Rydberg blockade on a king's graph with vacancies (14 atoms), at detuning Δ = 1

14 atoms sit on a square grid of spacing 1 (dots are empty):
  1  .  .  2  .
  3  4  5  6  .
  .  .  7  8  9
 10 11 12 13 14
A radius of 1.6 blockades 27 pairs. No such pair may be doubly excited. In units of half the Rabi frequency, H = −Σ σˣᵢ − Δk on the allowed configurations, where k counts excited atoms and Δ = 1. Bound the lowest energy E₀.

Bounds, including those on Hψ/ψ, ⟨k⟩ and the cliques' levels, are rounded outwards (lower ones down, upper ones up). Widths come from the printed bounds.

Keeping the blockade only inside the cliques {1,3,4}, {2,5,6}, {7,11,12}, {8,9,13,14}, {10} enlarges the space, which can only lower the energy. Each clique is then a superatom whose drive grows as √size, with lowest level −(1 + √(1 + 4×4))/2 > −2.562, −(1 + √(1 + 4×3))/2 > −2.303 and −(1 + √(1 + 4×1))/2 > −1.619, so E₀ ≥ −2.562 − 3×2.303 − 1.619 = −11.09.

Off-diagonal elements are ≤ 0, so E₀ ≥ min Hψ/ψ for any ψ > 0 (Barta). The N(k) configurations with k excitations leave at most F(k) atoms free to be excited. Take ψ = 0.77ᵏ. Then Hψ/ψ (last column) is lowest for an excited set that leaves the most free:
k | N | such a set | its free atoms | F | −k/0.77 − k − 0.77F ≥
0 | 1 | {} | {1…14} | 14 | −10.78
1 | 14 | {10} | {1…9,12,13,14} | 12 | −11.54
2 | 64 | {1,10} | {2,5…9,12,13,14} | 9 | −11.53
3 | 122 | {1,2,10} | {7,8,9,12,13,14} | 6 | −11.52
4 | 92 | {1,10,12,14} | {2,5,6} | 3 | −11.51
5 | 17 | {1,2,7,9,10} | {} | 0 | −11.5
So this ψ gives E₀ ≥ −11.54. From above, ψ = 0.85ᵏ weights the rows by N×0.7225ᵏ ≈ 1, 10.1, 33.4, 46.0, 25.1, 3.35. The unrounded weights give ⟨k⟩ ≥ 2.790, so E₀ ≤ −(1 + 2/0.85)⟨k⟩ ≤ −9.35.

Now let ψ be any function of k. Barta gives E₀ ≥ −11.51 if every ratio r(k) = ψ(k+1)/ψ(k) has F(k)r(k) ≤ 11.51 − k − k/r(k−1). Rounding each down:
  r(0) = 11.51/14 → 0.8221
  r(1) = (11.51 − 1 − 1/0.8221)/12 → 0.7744
  r(2) = (11.51 − 2 − 2/0.7744)/9 → 0.7697
  r(3) = (11.51 − 3 − 3/0.7697)/6 → 0.7687
  r(4) = (11.51 − 4 − 4/0.7687)/3 → 0.7688
and finally 11.51 − 5 − 5/0.7688 ≈ 0.0064 ≥ 0. This is a tridiagonal eigenproblem with squared off-diagonals (k+1)F(k) = 14, 24, 27, 24, 15. Rayleigh's upper bound replaces F(k) by its mean (k+1)N(k+1)/N(k), giving 14, 2²×64/14 ≈ 18.3, 3²×122/64 ≈ 17.2, 4²×92/122 ≈ 12.1, 5²×17/92 ≈ 4.62.

Or each excited atom brings its own factor:
atoms | neighbours | factor | true occupation ≈
10 | 10: {11} | 1.23 | 0.66
1, 3 | 1: {3,4} | 0.77 | 0.27
2 | 2: {5,6} | 0.87 | 0.42
11 | 11: {7,10,12} | 0.58 | 0.03
14 | 14: {8,9,13} | 0.86 | 0.38
4 | 4: {1,3,5,7} | 0.77 | 0.10
9 | 9: {6,8,13,14} | 0.86 | 0.21
12 | 12: {7,8,11,13} | 0.94 | 0.46
5 | 5: {2,4,6,7,8} | 0.73 | 0.12
6 | 6: {2,5,7,8,9} | 0.73 | 0.10
13 | 13: {7,8,9,12,14} | 0.43 | 0.03
7 | 7: {4,5,6,8,11,12,13} | 0.78 | 0.09
8 | 8: {5,6,7,9,12,13,14} | 0.39 | 0.01
Of the 310 configurations, none is worse than the first of these three:
  {2,8,11} excited, {1,3,4} free: −3 − 1/0.87 − 1/0.39 − 1/0.58 − 3×0.77 ≥ −10.748
  {2,4,8,11} excited, none free: −4 − 1/0.87 − 1/0.77 − 1/0.39 − 1/0.58 ≥ −10.737
  {1,2,8,11} excited, none free: −4 − 1/0.77 − 1/0.87 − 1/0.39 − 1/0.58 ≥ −10.737
So E₀ ≥ −10.748, against −11.54 with one factor.

Barta's and Rayleigh's bounds, each optimized separately, with parameters counted after symmetry and widths relative to the 4.8634 that driving provably gains below −5:
  ψ(k), from the two tridiagonal eigenvalues (5 parameters): [−11.5092, −9.3939], 43%
  a factor per excited atom (13 parameters): [−10.7107, −9.8316], 18%
  × a function of k (17 parameters): [−10.4567, −9.8360], 13%
  × a factor per free atom (26 parameters): [−10.0100, −9.8608], 3.1%
  × pair factors at distance 2 in the blockade graph (49 parameters, 0.2 s): [−9.9537, −9.8618], 1.9%
  eigenvector (all 310 configurations): [−9.8635, −9.8634]

Elsewhere ψ(k) gives [−3.12, −2.83] at Δ = −4, [−8.65, −7.00] at Δ = 0, [−15.00, −12.66] at Δ = 2 and [−100.75, −100.23] at Δ = 20. For large Δ the ends approach −5Δ − 15/Δ and −5Δ − 4.62/Δ.